Ground-state bootstrap of a soft mode with three components

On the whole of ℝ³, with ħ = 1, H = ½(p_x² + p_y² + p_z²) + V and
  V = −0.25(x² + y² + z²) + 0.5(x² + y² + z²)² + (x²y² + x²z² + y²z²) − 0.5(xy + yz + xz) − 0.5xyz.
Bound the ground energy E₀ on both sides.

Bounds, including derived ones, are rounded outwards (lower ones down, upper ones up). Widths, growth factors and percentages come from the printed numbers, and keep two significant digits.

Expanded, V = 0.5x⁴ + 2x²y² + 2x²z² + 0.5y⁴ + 2y²z² + 0.5z⁴ − 0.5xyz − 0.25x² − 0.5xy − 0.5xz − 0.25y² − 0.5yz − 0.25z². The ground state is invariant under (y, z) → (z, y) and (x, y) → (y, x). The partial derivatives of V are
  V_x = 2x³ + 4xy² + 4xz² − 0.5yz − 0.5x − 0.5y − 0.5z
  V_y = 4x²y + 2y³ + 4yz² − 0.5xz − 0.5x − 0.5y − 0.5z
  V_z = 4x²z + 4y²z + 2z³ − 0.5xy − 0.5x − 0.5y − 0.5z
Stationarity, ⟨[H, O]⟩ = 0, gives
  O = xp_x: ⟨p_x²⟩ = 2⟨x⁴⟩ + 4⟨x²y²⟩ + 4⟨x²z²⟩ − 0.5⟨xyz⟩ − 0.5⟨x²⟩ − 0.5⟨xy⟩ − 0.5⟨xz⟩
  O = p_x: 2⟨x³⟩ + 4⟨xy²⟩ + 4⟨xz²⟩ − 0.5⟨yz⟩ − 0.5⟨x⟩ − 0.5⟨y⟩ − 0.5⟨z⟩ = 0
So E₀ = ⟨ε⟩, with ε = 1.5x⁴ + 6x²y² + 6x²z² + 1.5y⁴ + 6y²z² + 1.5z⁴ − 1.25xyz − 0.5x² − xy − xz − 0.5y² − yz − 0.5z².

Every state has ⟨O†O⟩ ≥ 0, and the ground state also has ⟨O†[H, O]⟩ ≥ 0, as O cannot lower its energy. For O = ∂_x + W, with a polynomial W, these are ⟨P⟩ ≥ 0 and ⟨N⟩ ≥ 0, where
  P = xV_x + W² − W_x, N = ½V_xx − 2WV_x + 0.5|∇W|², and likewise in the other variables.

From below:
  O = ∂_x + 1.3x − 0.1y − 0.1z − 0.1yz: P₁ = 2x⁴ + 4x²y² + 4x²z² + 0.01y²z² − 0.76xyz + 0.02y²z + 0.02yz² + 1.19x² − 0.76xy − 0.76xz + 0.01y² + 0.02yz + 0.01z² − 1.3
  O = ∂_y − 0.1x + 1.3y − 0.1z − 0.1xz: P₂ = 4x²y² + 0.01x²z² + 2y⁴ + 4y²z² + 0.02x²z − 0.76xyz + 0.02xz² + 0.01x² − 0.76xy + 0.02xz + 1.19y² − 0.76yz + 0.01z² − 1.3
  O = ∂_z − 0.1x − 0.1y + 1.3z − 0.1xy: P₃ = 0.01x²y² + 4x²z² + 4y²z² + 2z⁴ + 0.02x²y + 0.02xy² − 0.76xyz + 0.01x² + 0.02xy − 0.76xz + 0.01y² − 0.76yz + 1.19z² − 1.3
  ε − 0.5P₁ − 0.5P₂ − 0.5P₃ = 0.5x⁴ + 1.995x²y² + 1.995x²z² + 0.5y⁴ + 1.995y²z² + 0.5z⁴ − 0.01x²y − 0.01x²z − 0.01xy² − 0.11xyz − 0.01xz² − 0.01y²z − 0.01yz² − 1.105x² − 0.25xy − 0.25xz − 1.105y² − 0.25yz − 1.105z² + 1.95
This is 1.26 plus a sum of squares, whose exact Gram matrix has size 9.
Hence E₀ ≥ 1.26.

From above:
  O = ∂_x + 2.6x − 0.1y − 0.1z: N₄ = −10.4x⁴ + 0.4x³y + 0.4x³z − 20.8x²y² − 20.8x²z² + 0.8xy³ + 0.8xy²z + 0.8xyz² + 0.8xz³ + 2.6xyz − 0.1y²z − 0.1yz² + 5.6x² + 2.5xy + 2.5xz + 1.9y² − 0.2yz + 1.9z² + 3.14
  O = ∂_y − 0.1x + 2.6y − 0.1z: N₅ = 0.8x³y − 20.8x²y² + 0.8x²yz + 0.4xy³ + 0.8xyz² − 10.4y⁴ + 0.4y³z − 20.8y²z² + 0.8yz³ − 0.1x²z + 2.6xyz − 0.1xz² + 1.9x² + 2.5xy − 0.2xz + 5.6y² + 2.5yz + 1.9z² + 3.14
  O = ∂_z − 0.1x − 0.1y + 2.6z: N₆ = 0.8x³z + 0.8x²yz − 20.8x²z² + 0.8xy²z + 0.4xz³ + 0.8y³z − 20.8y²z² + 0.4yz³ − 10.4z⁴ − 0.1x²y − 0.1xy² + 2.6xyz + 1.9x² − 0.2xy + 2.5xz + 1.9y² + 2.5yz + 5.6z² + 3.14
  −ε − 0.2N₄ − 0.2N₅ − 0.2N₆ = 0.58x⁴ − 0.24x³y − 0.24x³z + 2.32x²y² − 0.32x²yz + 2.32x²z² − 0.24xy³ − 0.32xy²z − 0.32xyz² − 0.24xz³ + 0.58y⁴ − 0.24y³z + 2.32y²z² − 0.24yz³ + 0.58z⁴ + 0.02x²y + 0.02x²z + 0.02xy² − 0.31xyz + 0.02xz² + 0.02y²z + 0.02yz² − 1.38x² + 0.04xy + 0.04xz − 1.38y² + 0.04yz − 1.38z² − 1.884
This is −2.78 plus a sum of squares, whose exact Gram matrix has size 9.
Hence E₀ ≤ 2.78.

Give weight 1 to x, y and z and weight 2 to each momentum. Both conditions, for all O up to a total weight, and stationarity, for products of two such O, form a semidefinite program in the moments. Its least and greatest ⟨H⟩ bound E₀, and its duals are checked exactly. The width between the bounds is relative to the zero-point energy, E₀ − min V ≈ 2.10.

constraints | free moments | lower | upper | width | seconds
⟨V⟩ with position moments only | 10 | −0.2008 | none | — | 0.01
weight 2, without ⟨O†[H, O]⟩ ≥ 0 | 9 | 1.31 | none | — | 0.02
weight 2 (13 operators) | 13 | 1.31 | 2.68 | 0.65 | 0.03
weight 3 (32 operators) | 34 | 1.8930 | 1.972 | 0.038 | 0.2
weight 4 (71 operators) | 62 | 1.898982 | 1.9004 | 6.8×10⁻⁴ | 2
weight 5 (140 operators) | 118 | 1.89902531 | 1.8990279 | 1.2×10⁻⁶ | 18

Trial states give E₀ ≤ 1.941 (Hartree product) and E₀ ≤ 1.89902549 (24 oscillator states a variable). The bootstrap's upper bound passes the first at weight 4.

With constraints left out at weight 4, each bound's distance from the opposite end of the best interval, [1.89902531, 1.89902549], grows by the factor in brackets:

restriction | lower | upper
no product of two momenta | 1.89867 (×8.2) | 1.9005 (×1.1)
no O above weight 2 mixes variables | 1.61 (×6600) | 2.38 (×350)
no O above weight 2 mixes three variables | 1.898961 (×1.5) | 1.9028 (×2.7)
⟨O†O⟩ only without momenta | 1.47 (×9900) | 2.05 (×110)
⟨O†[H, O]⟩ ≥ 0 only to weight 3, stationarity kept | 1.8930 (×140) | 1.972 (×53)

The same constraints bound other means. The further columns are uncertified.

mean of | certified at weight 4 | a loose optimum at weight 2, without ⟨O†[H, O]⟩ ≥ 0 | Hartree product state
x | [0.00269, 0.00358] | 0.0051 | 0 within 10⁻⁴
x² | [0.28663, 0.28748] | 0.39 | 0.28
xy | [0.02008, 0.02086] | 0.048 | 0 within 10⁻⁴
x⁴ | [0.2339, 0.2354] | 0.44 | 0.22
p_x² | [0.89892, 0.89943] | 0.67 | 0.91

The variance of x is at least 0.286, so the dipole sum rule makes its polarizability at least 4 × 0.286² ≥ 0.327. A Gaussian with variances 0.27, 0.27 and 0.27 gives E₀ ≤ 1.9519, above the best upper bound by 2.5% of the zero-point energy. The harmonic approximation min V + ½Σω, with min V ≈ −0.2008 and ω ≈ 1.109, 1.109, 1.791, gives 1.8037, which is provably too low.